13 + 8 unequal charges on the sphere S² with the Coulomb repulsion 1/r

21 classical particles lie on the unit sphere in ℝ³: 13 of kind A with charge q = 1 and 8 of kind B with charge q = 10. A pair at chord distance r has the energy qq′ times 1/r. Enclose the lowest total energy E₀.

Bounds are rounded outwards (lower ones down, upper ones up). Unless stated otherwise, gaps come from the printed bounds.

With t = x·y = 1 − r²/2, two unit charges have f(t) = 1/(2 − 2t)^(1/2). The zonal polynomials of S² are P₁ = t, P₂ = (3t² − 1)/2, P₃ = (5t³ − 3t)/2, P₄ = (35t⁴ − 30t² + 3)/8, … By the addition theorem, Σ_ij z_i z_j P_k(t_ij) ≥ 0 for any weights z.

First take z = q. Then any h = Σ c_k P_k ≤ f with c₁, c₂, … ≥ 0 gives E₀ ≥ [8649c₀ − 813h(1)]/2, as Σq = 93 and Σq² = 813. That is the Delsarte–Yudin problem for M = 2883/271 ≈ 10.638 equal particles. If their low multipoles vanished, a particle's partners would have Σ t^j = M⟨t^j⟩ − 1, with the uniform average ⟨t^j⟩, that is −1, 2.5461, −1, 1.1277, −1, … The best h of degree m touches f at the nodes t of their Gauss or Radau rule, with weights w, and proves 406.5 Σ w f. The table uses the unrounded t and w.
m | t (w) | f(t) | lower bound
1 | −0.104 (9.64) | 0.6731 | 2637
2 | −1 (2.31), 0.179 (7.33) | 0.5000, 0.7804 | 2794
3 | −0.656 (4.37), 0.355 (5.27) | 0.5494, 0.8804 | 2861.2
4 | −1 (0.73), −0.510 (4.17), 0.392 (4.74) | 0.5000, 0.5755, 0.9071 | 2870.7

A single h touches f at the same t for all pairs, whatever their charges. Instead give pairs of the kinds a and b their own h_ab = c_ab + Σ G_k[a, b] P_k ≤ f. If the matrices G_k are positive semidefinite, each multipole term T_k = ½ Σ_ij q_i q_j G_k[a_i, a_j] P_k(t_ij) is nonnegative, and E is a constant plus Σ_pairs qq′(f − h_ab) + Σ T_k. A certificate of degree 4, checked in interval arithmetic, is
h_AA = 0.83839 + 0.6749 P₁ + 0.4846 P₂ + 0.3696 P₃ + 0.2215 P₄
h_AB = 0.84565 + 0.5721 P₁ + 0.3382 P₂ + 0.1704 P₃ + 0.0586 P₄
h_BB = 0.81665 + 0.485 P₁ + 0.2361 P₂ + 0.0836 P₃ + 0.0156 P₄
The G_k pass an exact positivity test, with determinants 2.8×10⁻⁵, 3.5×10⁻⁵, 0.0019, 2.1×10⁻⁵. The constant is qq′c_ab for each pair, less ½q² Σ_k G_k[a, a] for each particle:
E₀ ≥ 78 × 0.83839 + 1040 × 0.84565 + 2800 × 0.81665 − 6.5 × 1.7506 − 400 × 0.8203 = 2891.99152.

Semidefinite programs give the best certificates. The middle columns are the dual optimum's nearest shell with at least 0.05 partners, as t (partners), and are uncertified.
degree | A around A | A around B | B around B | lower bound | seconds
1 | 0.072 (12) | −0.027 (13) | −0.137 (7) | 2639 | 0.04
2 | 0.428 (10.61) | 0.291 (9.47) | 0.124 (5.42) | 2800 | 0.07
4 | 0.785 (8.39) | 0.567 (4.57) | 0.288 (4.09) | 2892.0 | 0.1
6 | 0.86 (3.91) | 0.611 (4.89) | 0.274 (4.03) | 2900.23 | 0.2
8 | 0.889 (1.23) | 0.657 (5.01) | 0.271 (3.66) | 2904.92 | 0.2
13 | 0.887 (0.91) | 0.671 (4.8) | 0.284 (3.24) | 2906.23 | 0.4
22 | 0.888 (0.92) | 0.671 (4.79) | 0.284 (3.25) | 2906.23 | 0.8

The best of 800 numerical descents (point group C1) has its nearest pairs in these ranges (up to four in a row).
pairs | t (partners) | energy of all such pairs
A around A | 0.92 to 0.84 (1.23), 0.49 (0.15), 0.4 to 0.26 (1.69), 0.19 to −0.25 (5.38) | 65.10
A around B | 0.72 to 0.54 (4.63), 0.41 to 0.24 (1.38), 0.17 to 0.14 (0.5), −0.26 (0.13) | 871.42
B around B | 0.34 to 0.26 (3), 0.02 to 0.01 (0.5), −0.08 to −0.1 (0.5), −0.22 (0.25) | 1970.82
So 2906.23 ≤ E₀ ≤ 2907.34. Relative to the correlation energy (the 1011 saved over random positions), the gap is 3.6% with a single h of degree 4, and with matrices 27% at degree 1, 11% at 2, 1.5% at 4, 0.70% at 6, 0.24% at 8, 0.11% at 13 and 0.11% at 22.

From unrounded values, the last gap comes from f − h on BB pairs (24%), f − h on AB pairs (23%), f − h on AA pairs (7%), T₄ (6%) and other terms, each no larger (40% in all). In the degree-22 certificate, the top eigenvectors of G₁, G₂, …, times the charges, weight a B 7.86, 6.01, 4.06, 2.18, 0.55, −0.71, −1.48, −1.66 times as much as an A, against the charge ratio 10.